Temple's inequality for a quadratic-plus-quartic potential in three dimensions

(a) A particle in three dimensions has H = −∇² + V with V = r⁴/2 − r²/2 (ħ²/2m = 1). E₀ is its lowest energy with angular momentum ℓ = 1. Enclose E₀ from the mean and variance of H in simple states, with a proved bound on the next level.
(b) As in (a), with ℓ = 2.
(c) As in (a), with ℓ = 3.

Bounds are rounded outwards (lower ones down, upper ones up), and ρ is rounded down. Gaps and percentages come from the rounded numbers as printed.

(a) Writing ψ = rYf(r), with Y a spherical harmonic, makes f a radial function in 5 dimensions, with ∇²f = f″ + 4f′/r and weight r⁴.

Let E₁ be the next level in this sector. The harmonic potential V₀ = 9r²/4 has levels eₙ = (3/2)(4n + 5). Since
  V − V₀ + 19/5 = r⁴/2 − 11r²/4 + 19/5 = (1/2)(r² − 11/4)² + 3/160 ≥ 0
min–max gives E₁ ≥ 27/2 − 19/5 = 97/10.

If E₁ ≥ ρ, then (H − E₀)(H − ρ) ≥ 0, so a state of mean energy η < ρ and variance σ² gives Temple's bounds η − σ²/(ρ − η) ≤ E₀ ≤ η. Take ρ = 97/10.

For f = φ = e^(−3r²/4), (H − 15/2)f = (r⁴/2 − 11r²/4)φ. Averaging over the normalized φ², ⟨rⁿ⁺²⟩/⟨rⁿ⟩ = (n + 5)/3, so ⟨r²⟩ = 5/3, ⟨r⁴⟩ = 35/9, ⟨r⁶⟩ = 35/3 and ⟨r⁸⟩ = 385/9. Then
  (f, (H − 15/2)f) = ⟨r⁴/2 − 11r²/4⟩ = 35/18 − 55/12 = −95/36
  ‖(H − 15/2)f‖² = ⟨r⁸/4 − 11r⁶/4 + 121r⁴/16⟩ = 385/36 − 385/12 + 4235/144 = 385/48
so η = 15/2 − 95/36 = 175/36 and σ² = 385/48 − (95/36)² = 685/648. Thus E₀ ≥ 175/36 − (685/648)/(97/10 − 175/36) = 16175/3484 > 4.642.

For f = (1 + 4r²/5)φ with φ = e^(−r²), (H − 5)f = (2r⁶/5 − 31r⁴/10 + 59r²/10 − 3)φ. Averaging over the normalized φ², ⟨rⁿ⁺²⟩/⟨rⁿ⟩ = (n + 5)/4, so ⟨r²⟩ = 5/4, ⟨r⁴⟩ = 35/16, ⟨r⁶⟩ = 315/64, ⟨r⁸⟩ = 3465/256, ⟨r¹⁰⟩ = 45045/1024 and ⟨r¹²⟩ = 675675/4096. Then
  ‖f‖² = ⟨16r⁴/25 + 8r²/5 + 1⟩ = 7/5 + 2 + 1 = 22/5
  (f, (H − 5)f) = ⟨8r⁸/25 − 52r⁶/25 + 81r⁴/50 + 7r²/2 − 3⟩ = 693/160 − 819/80 + 567/160 + 35/8 − 3 = −79/80
  ‖(H − 5)f‖² = ⟨4r¹²/25 − 62r¹⁰/25 + 1433r⁸/100 − 1949r⁶/50 + 5341r⁴/100 − 177r²/5 + 9⟩ = 27027/1024 − 279279/2560 + 993069/5120 − 122787/640 + 37387/320 − 177/4 + 9 = 2531/2560
so η = 5 + (−79/80)/(22/5) = 1681/352 and σ² = (2531/2560)/(22/5) − (79/352)² = 675/3872. Thus E₀ ≥ 1681/352 − (675/3872)/(97/10 − 1681/352) = 48691/10272 > 4.740.

So 4.740 ≤ E₀ ≤ 4.776, a gap of 0.74% of the height above the bottom of the well (4.89). Numerically (uncertified) E₀ ≈ 4.7670. On the same scale the lower bounds 4.642 and 4.740 miss it by 2.6% and 0.55%, and the upper bounds 4.862 and 4.776 by 1.9% and 0.18%. By Eckart's inequality the last state has a squared overlap of at least (ρ − η)/(ρ − E₀) ≥ (8667/1760)/(97/10 − 4.74) ≥ 0.9928 with the true one.

(b) Writing ψ = r²Yf(r), with Y a spherical harmonic, makes f a radial function in 7 dimensions, with ∇²f = f″ + 6f′/r and weight r⁶.

The harmonic potential V₀ = 9r²/4 has levels eₙ = (3/2)(4n + 7). Since
  V − V₀ + 19/5 = r⁴/2 − 11r²/4 + 19/5 = (1/2)(r² − 11/4)² + 3/160 ≥ 0
min–max gives E₁ ≥ 33/2 − 19/5 = 127/10.

Take ρ = 127/10.

For f = φ = e^(−3r²/4), (H − 21/2)f = (r⁴/2 − 11r²/4)φ. Averaging over the normalized φ², ⟨rⁿ⁺²⟩/⟨rⁿ⟩ = (n + 7)/3, so ⟨r²⟩ = 7/3, ⟨r⁴⟩ = 7, ⟨r⁶⟩ = 77/3 and ⟨r⁸⟩ = 1001/9. Then
  (f, (H − 21/2)f) = ⟨r⁴/2 − 11r²/4⟩ = 7/2 − 77/12 = −35/12
  ‖(H − 21/2)f‖² = ⟨r⁸/4 − 11r⁶/4 + 121r⁴/16⟩ = 1001/36 − 847/12 + 847/16 = 1463/144
so η = 21/2 − 35/12 = 91/12 and σ² = 1463/144 − (35/12)² = 119/72. Thus E₀ ≥ 91/12 − (119/72)/(127/10 − 91/12) = 26747/3684 > 7.26.

So 7.26 ≤ E₀ ≤ 7.59, a gap of 4.3% of the height above the bottom of the well (7.62). Numerically (uncertified) E₀ ≈ 7.492. On the same scale the lower bound misses it by 3.0%, and the upper by 1.3%. By Eckart's inequality this state has a squared overlap of at least (ρ − η)/(ρ − E₀) ≥ (307/60)/(127/10 − 7.26) ≥ 0.94 with the true one.

(c) Writing ψ = r³Yf(r), with Y a spherical harmonic, makes f a radial function in 9 dimensions, with ∇²f = f″ + 8f′/r and weight r⁸.

The harmonic potential V₀ = 25r²/9 has levels eₙ = (5/3)(4n + 9). Since
  V − V₀ + 43/8 = r⁴/2 − 59r²/18 + 43/8 = (1/2)(r² − 59/18)² + 1/324 ≥ 0
min–max gives E₁ ≥ 65/3 − 43/8 = 391/24.

Take ρ = 65/4.

For f = φ = e^(−5r²/6), (H − 15)f = (r⁴/2 − 59r²/18)φ. Averaging over the normalized φ², ⟨rⁿ⁺²⟩/⟨rⁿ⟩ = 3(n + 9)/10, so ⟨r²⟩ = 27/10, ⟨r⁴⟩ = 891/100, ⟨r⁶⟩ = 34749/1000 and ⟨r⁸⟩ = 312741/2000. Then
  (f, (H − 15)f) = ⟨r⁴/2 − 59r²/18⟩ = 891/200 − 177/20 = −879/200
  ‖(H − 15)f‖² = ⟨r⁸/4 − 59r⁶/18 + 3481r⁴/324⟩ = 312741/8000 − 227799/2000 + 38291/400 = 33473/1600
so η = 15 − 879/200 = 2121/200 and σ² = 33473/1600 − (879/200)² = 8023/5000. Thus E₀ ≥ 2121/200 − (8023/5000)/(65/4 − 2121/200) = 93217/9032 > 10.320.

So 10.320 ≤ E₀ ≤ 10.605, a gap of 2.7% of the height above the bottom of the well (10.6). Numerically (uncertified) E₀ ≈ 10.5153. On the same scale the lower bound misses it by 1.8%, and the upper by 0.85%. By Eckart's inequality this state has a squared overlap of at least (ρ − η)/(ρ − E₀) ≥ (1129/200)/(65/4 − 10.32) ≥ 0.951 with the true one.